# Bounds from the two-particle reduced Hamiltonian: the π electrons of the molecule NC1=CB1 with its C3–H7 bond stretched to 1.80 Å

The molecule C₂H₄BN (SMILES NC1=CB1, with its heavy atoms numbered from the left), with its C3–H7 bond stretched from 1.07 to 1.80 Å. Bond lengths in Å: C2–C3 1.37; C3–B 1.47; C2–B 1.49. We keep 4 electrons in 4 localized RHF/6-31G orbitals, and freeze the other 24. Filled in the mean field: 1 = p(N), 2 = π(C2–C3–B). Empty: 3 = πx*(C3–B), 4 = πx*(C2–C3).

H = Σ h_pq E_pq + ½ Σ (pq|rs) (E_pq E_rs − δ_qr E_ps), where E_pq = a†_p↑ a_q↑ + a†_p↓ a_q↓. It is defined by these rounded integrals, in units of 5 millihartree, with h_pq = h_qp and (pq|rs) = (qp|rs) = (rs|pq). Any others are zero.
h11 = −309, h22 = −265, h33 = −164, h44 = −215, h12 = −22, h13 = 4, h14 = 6, h23 = −20, h24 = −22, h34 = −8
(11|11) = 120, (11|22) = 50, (11|33) = 42, (11|44) = 67, (22|22) = 84, (22|33) = 73, (22|44) = 84, (33|33) = 87, (33|44) = 66, (44|44) = 96
(12|12) = 2, (13|13) = 2, (14|14) = 10, (23|23) = 14, (24|24) = 21, (34|34) = 8
(11|12) = 5, (11|13) = −7, (11|14) = −20, (11|23) = 6, (11|24) = 12, (11|34) = 8, (22|13) = 2, (22|14) = 10, (22|23) = 8, (22|24) = −1, (22|34) = −3, (33|12) = −2, (33|13) = 4, (33|14) = 7, (33|23) = −9, (33|24) = −3, (33|34) = −1, (44|12) = 3, (44|14) = 8, (44|23) = 15, (44|24) = 7, (44|34) = 1
(12|23) = 1, (12|24) = 6, (12|34) = 3, (13|14) = 3, (13|23) = −2, (13|24) = 2, (13|34) = 1, (14|23) = 2, (14|34) = −2, (23|24) = −2, (23|34) = −3, (24|34) = 12

Proved bounds are rounded outwards, and the gaps between them come from the printed numbers. Means, estimates and other approximate numbers below are rounded one at a time, so a list of them can miss its exact total in the last digit, and one that shows as zero may just be small. The bounds and gains that are used to compare choices come from unrounded coefficients, so a proof with rounded ones can differ from them. Choices that are combined are tuned again together, so their gains do not simply add.

The aim is to bound the lowest energy E of 4 electrons from below, with a proof that diagonalizes only a two-particle matrix.

## A trial state

H is small enough to diagonalize numerically, so we use the ground state and its energy to choose a short trial state, allowing up to nine configurations and 36 determinants in all. For an upper bound, mix these configurations, where |20↑↓⟩ means a†_1↑ a†_1↓ a†_3↑ a†_4↓ acting on the vacuum, and so on:
φ1 = |2200⟩
φ2 = |2002⟩
φ3 = |2020⟩
φ4 = |0202⟩
φ5 = |↑↓↑↓⟩ − |↑↓↓↑⟩ − |↓↑↑↓⟩ + |↓↑↓↑⟩
φ6 = |20↑↓⟩ − |20↓↑⟩
The determinant |2200⟩ has the energy −2·309 − 2·265 + 120 + 84 + 4·50 − 2·2 = −748. By the Slater–Condon rules, the lower triangle of ⟨φi|H + 748|φj⟩ is
φ1: 0
φ2: 21, 164
φ3: 14, 8, 173
φ4: 10, 2, 0, 262
φ5: −8, 8, 8, 8, 654
φ6: −4, 12, 8, 0, −60, 302
Take ψ = 50 φ1 − 6 φ2 − 4 φ3 − 2 φ4 + φ5 + φ6. Then ⟨ψ|H + 748|ψ⟩ = −10812 and ⟨ψ|ψ⟩ = 2562, so E ≤ −748 − 10812/2562 ≤ −752.22.

## Putting every pair in the lowest pair state

Each of N particles belongs to N − 1 pairs, so H is the sum over all pairs of M/(N − 1), where M = h(1) + h(2) + (N − 1) v(1, 2) is Coleman's reduced Hamiltonian for two particles, and v is the repulsion. If M's lowest eigenvalue is m, then M − m is a sum of projectors on pair states, each of which contributes the square of an operator that removes a pair. There are N(N − 1)/2 pairs, so E ≥ N m/2.

Write s12 for the singlet pair state of orbitals 1 and 2, t12 for their triplets, and so on. The diagonal of M is 2 h_pp + (N − 1)(pp|pp) for s_pp, and h_pp + h_qq + (N − 1)((pp|qq) ± (pq|pq)) for s_pq and t_pq. All eigenvalues below include the off-diagonal elements too, and were bounded in exact arithmetic.

With N = 4 electrons, the diagonal is
s11 −258, s12 −418, s13 −341, s14 −293, s22 −278, s23 −168, s24 −165, s33 −67, s34 −157, s44 −142
t12 −430, t13 −353, t14 −353, t23 −252, t24 −291, t34 −205
Its lowest singlet and triplet eigenvalues are at least −436.91 and −434.79, so E ≥ −2·436.91 = −873.82.

The same can be done with the 4 holes. The completely filled state has the energy −105. Holes repel each other as electrons do, and their one-particle matrix is minus the Fock matrix of that state, h′_pq = −h_pq − Σ_r (2 (pq|rr) − (pr|rq)):
h′11 = −115, h′22 = −196, h′33 = −261, h′44 = −276, h′12 = 13, h′13 = −6, h′14 = −21, h′23 = −9, h′24 = −5, h′34 = −1

With N = 4 holes, the diagonal is
s11 130, s12 −155, s13 −244, s14 −160, s22 −140, s23 −196, s24 −157, s33 −261, s34 −315, s44 −264
t12 −167, t13 −256, t14 −220, t23 −280, t24 −283, t34 −363
Its lowest singlet and triplet eigenvalues are at least −347.11 and −363.35, so E ≥ −105 − 2·363.35 = −831.7.

Holes do better, so go on with holes. The bound is still about 79.5 below the upper bound.

## Limits on how the pairs can be distributed

From now on let s12 and t12 also stand for the mean numbers of hole pairs in those states, and n1 for the mean number of holes in orbital 1. Counting pairs gives 3 n1 = 2 s11 + Σ_q (s1q + t1q), over q ≠ 1. The bound lets all 6 pairs sit in one state, which fermions can't do. None of these quantities can be negative:
- 3 − Σ s, summed over all singlet states, which is half the excess of the total spin squared over its least value.
- 1 − n_p + s_pp, 2 − n_p − n_q + 2 s_pq and 6 − 3 n_p − 3 n_q + 2 t_pq, from squaring the operators that add a pair of holes (the D condition).
- n_p − 2 s_pp, n_p + s_pq − t_pq and 3 n_p − 3 s_pq − t_pq, from squaring the operators that flip a spin in p, or move a particle from p to q without or with a spin matrix (the G condition).
Subtracting any positive multiples of them from H only lowers it, and changes only the diagonal of M and a constant. Subtracting x s_pq or x t_pq lowers that element by 3x, and subtracting x n_p lowers each element by x for each of its particles in p.

Optimizing all 45 quantities together shows that they could raise the bound to about −796.05 (computed, not proved), and we look for a short proof that comes close to that. We add a few quantities at a time, and stop when the rest would close little of the gap to the upper bound.

## Round 1

The bound so far would be reached by about these numbers of pairs, after sharing out any under 0.1 among the rest:
t34 = 6
They imply n ≈ (0.00, 0.00, 2.00, 2.00), against (0.00, 0.04, 1.99, 1.97) in ψ. By itself a quantity can help only if it is negative for these numbers, and it can be used most heavily if it is nearly zero in ψ. Each table has a selection of the quantities not yet subtracted. Of those that are clearly negative, it has up to seven that are most negative compared with their effect on M, and any with Σ s. Of those that are clearly positive, it has the one that is smallest in ψ. The last column is what each quantity would add alone, with the best multiples (computed, not proved).

| quantity | for these numbers | in ψ | gain |
| --- | --- | --- | --- |
| 3 − Σ s | 3.00 | 0.00 | 0.0 |
| 1 − n3 + s33 | −1.00 | 0.01 | 24.3 |
| 1 − n4 + s44 | −1.00 | 0.02 | 19.3 |
| 2 − n3 − n4 + 2 s34 | −2.00 | 0.00 | 6.2 |
| n3 + s34 − t34 | −4.00 | 0.04 | 11.9 |
| n4 + s34 − t34 | −4.00 | 0.02 | 11.8 |

Optimizing these together, and leaving out those that add little, leads us to subtract
30.4(3 − Σ s) + 52.5(1 − n3 + s33) + 37.1(1 − n4 + s44) + 18(2 − n3 − n4 + 2 s34)

This leaves the constant 216.8 to pay, and the diagonal of M becomes
s11 221.2, s12 −63.8, s13 −82.3, s14 −13.7, s22 −48.8, s23 −34.3, s24 −10.7, s33 −186.3, s34 −206.2, s44 −173.9
t12 −167, t13 −185.5, t14 −164.9, t23 −209.5, t24 −227.9, t34 −237.4
Its lowest singlet and triplet eigenvalues are at least −238.52 and −238.51, so E ≥ −105 − 2·238.52 − 216.8 = −798.84.

## Where the slack is

As we saw, all the quantities together give about −796.05. They only change the diagonal of M. The full D, Q and G conditions, whose squares also mix different orbitals, would give about −752.60 with the same limit on the spin (both computed, not proved).

The lower bound is at most 46.62 below the upper bound. Evaluating each nonnegative part in ψ shows where that slack lies.

| part | slack |
| --- | --- |
| 30.4(3 − Σ s) | 0.00 |
| 52.5(1 − n3 + s33) | 0.33 |
| 37.1(1 − n4 + s44) | 0.58 |
| 18(2 − n3 − n4 + 2 s34) | 0.08 |
| the pairs above the lowest eigenvalue of M | 45.63 |

## Result

So −798.84 ≤ E ≤ −752.22 is proved for this Hamiltonian. The window is 46.62 wide (about 233 millihartree). Diagonalizing in floating point gives E ≈ −752.52, which isn't part of the proof.